Two-sided bounds on the ionization energies of cis-nitrous acid

cis-Nitrous acid, HONO, is a chain H–O–N–O′ with dihedral angle τ (0° is cis), with z pointing from O to N and H in the yz plane on the +y side. It has O–H = 0.99 Å, O–N = 1.37 Å, O′–N = 1.18 Å, ∠HON = 106°, ∠O′NO = 114° and τ = 0°. Ĥ is the Coulomb Hamiltonian of 18 electrons (6 more are frozen) in 11 orbitals: 4a′² 5a′² 6a′² 7a′² 8a′² 1a″² 9a′² 2a″² 10a′² of Hartree–Fock (RHF) in cc-pVDZ, and the lowest 2 of the 4 virtual combinations closest to the STO-3G space. Its rounded integrals define a finite-basis problem, not the continuum one. Energies are in eV, with totals counted from E(RHF) = −204.660 Eh. The Fock levels are 4a′ −43.98 (43% on O′), 5a′ −38.42 (56% on O), 6a′ −26.19 (36% on N), 7a′ −21.06 (51% on O′), 8a′ −20.21 (36% on O′), 1a″ −18.78 (38% on N), 9a′ −16.43 (51% on O), 2a″ −14.31 (63% on O), 10a′ −12.68 (52% on O′), 3a″ 4.12 (58% on N) and 11a′ 12.27 (39% on N). Percentages are uncertified weights of orbitals on atoms and, below, of vectors in excitations i → a of the RHF determinant (only the largest are listed).

ψ is the lowest of 642 ¹A′ states (in Cs). Bound the vertical ionization energies I₁ ≤ I₂ ≤ …, counted within each symmetry, to ²A′ and ²A″ states of HONO⁺ in the same orbitals, with trial spaces of up to n + 1 holes and n particles (1h, 2h1p, …) and sharp floors under higher levels. Bounds are rounded outwards. Widths are taken from the printed bounds; other table entries, intermediate steps and diagnostics use unrounded values.

As exceptions, the intervals for I + ε and comparisons between bounds come from the printed numbers. In the tables, the Ritz value θ₁ is an upper bound, and so is rounded up.

A converged Temple bound fixes ψ's energy at −2.1814. Counted from there, Ritz values θ_j are upper bounds on I_j. Let W be the Gram matrix of their residuals, with W₁₁ = σ₁². Let β_m be level m + 1, rounded down after an untimed diagonalization and proved by a Cholesky factorization, so that I_(m+1) ≥ β_m. If θ_m < β_m, the eigenvalues of the m×m matrix θ_j δ_jk − W_jk/√((β_m − θ_j)(β_m − θ_k)) are lower bounds on I₁ to I_m (Lehmann; Temple for m = 1).

²A′ has 2760 states, beginning with 87% 10a′ hole, 82% 9a′ hole, 41% 2a″ 10a′ → 3a″ and 67% 2a″ 10a′ → 3a″, and β₁ = 14.66, β₂ = 16.81 and β₃ = 17.58. The bare 10a′ hole has θ = 12.683 + 2.181, and 41% of its variance is from 2h1p terms; its largest part is 9.4% 1a″² 10a′ → 3a″². At 3h2p, θ₁ = 11.431, θ₂ = 14.848, W₁₁ = 8.153, W₂₂ = 11.11 and |W₁₂| = 1.460. Temple gives I₁ ≥ 11.431 − 8.153/(14.66 − 11.431) ≈ 8.90. For m = 2 the diagonal is 11.431 − 8.153/5.379 = 9.92 and 14.848 − 11.11/1.962 = 9.19, and the coupling 1.460/√(5.379×1.962) = 0.449, so I₁ ≥ 8.97 and I₂ ≥ 10.12.
space | size | ms | θ₁ | σ₁ | I₁ ≥ (m = 1) | I₁ ≥ (m = 2) | I₁ ≥ (m = 3) | I₂ without β₁
1h | 7 | 21 | 14.87 | 11.2 | – | – | – | ≤ 18.61
2h1p | 88 | 24 | 12.98 | 8.30 | −27.95 | −365 | – | [−4.95, 16.62]
3h2p | 610 | 64 | 11.44 | 2.86 | 8.90 | 8.97 | −12.78 | [10.12, 14.85]
4h3p | 1780 | 1300 | 11.33 | 1.22 | 10.88 | 11.05 | 11.08 | [13.97, 14.70]
At 4h3p, m = 3 is 1.8 times as tight as Temple. At 3h2p, m = 3 is 9.5 times looser than Temple.

²A″ has 2685 states, beginning with 86% 2a″ hole, 81% 10a′² → 3a″, 66% 1a″ hole and 81% 9a′ 10a′ → 3a″, and β₁ = 15.14, β₂ = 16.85 and β₃ = 18.60. The bare 2a″ hole has θ = 14.309 + 2.181, and 40% of its variance is from 2h1p terms; its largest part is 11% 1a″ 2a″ → 3a″. At 3h2p, Temple gives I₁ ≥ 13.217 − 2.840²/(15.14 − 13.217) ≈ 9.02.
space | size | ms | θ₁ | σ₁ | I₁ ≥ (m = 1) | I₁ ≥ (m = 2) | I₁ ≥ (m = 3) | I₃ without β₂
1h | 2 | 17 | 16.50 | 10.7 | – | – | – | –
2h1p | 83 | 27 | 14.83 | 8.42 | −208 | – | – | ≤ 18.69
3h2p | 605 | 69 | 13.22 | 2.84 | 9.02 | −8.01 | 6.11 | [12.10, 17.01]
4h3p | 1775 | 940 | 13.12 | 1.29 | 12.29 | 12.66 | 12.80 | [15.97, 16.88]
At 4h3p, m = 3 is 2.6 times as tight as Temple. At 3h2p, m = 2 is 5.1 times looser than Temple.

The best bounds, including those from β, compare with Koopmans' theorem (ε is the Fock level, as rounded) as follows, for the distinct tabulated levels enclosed to within 2 eV:
state | largest part | I | width/I | Koopmans' −ε | I + ε
1 ²A′ | 87% 10a′ hole | [11.08, 11.33] | 2.2% | 12.68 | [−1.60, −1.35]
1 ²A″ | 86% 2a″ hole | [12.80, 13.12] | 2.5% | 14.31 | [−1.51, −1.19]
2 ²A′ | 82% 9a′ hole | [14.66, 14.70] | 0.27% | 16.43 | [−1.77, −1.73]
3 ²A″ | 66% 1a″ hole | [16.85, 16.88] | 0.18% | 18.78 | [−1.93, −1.90]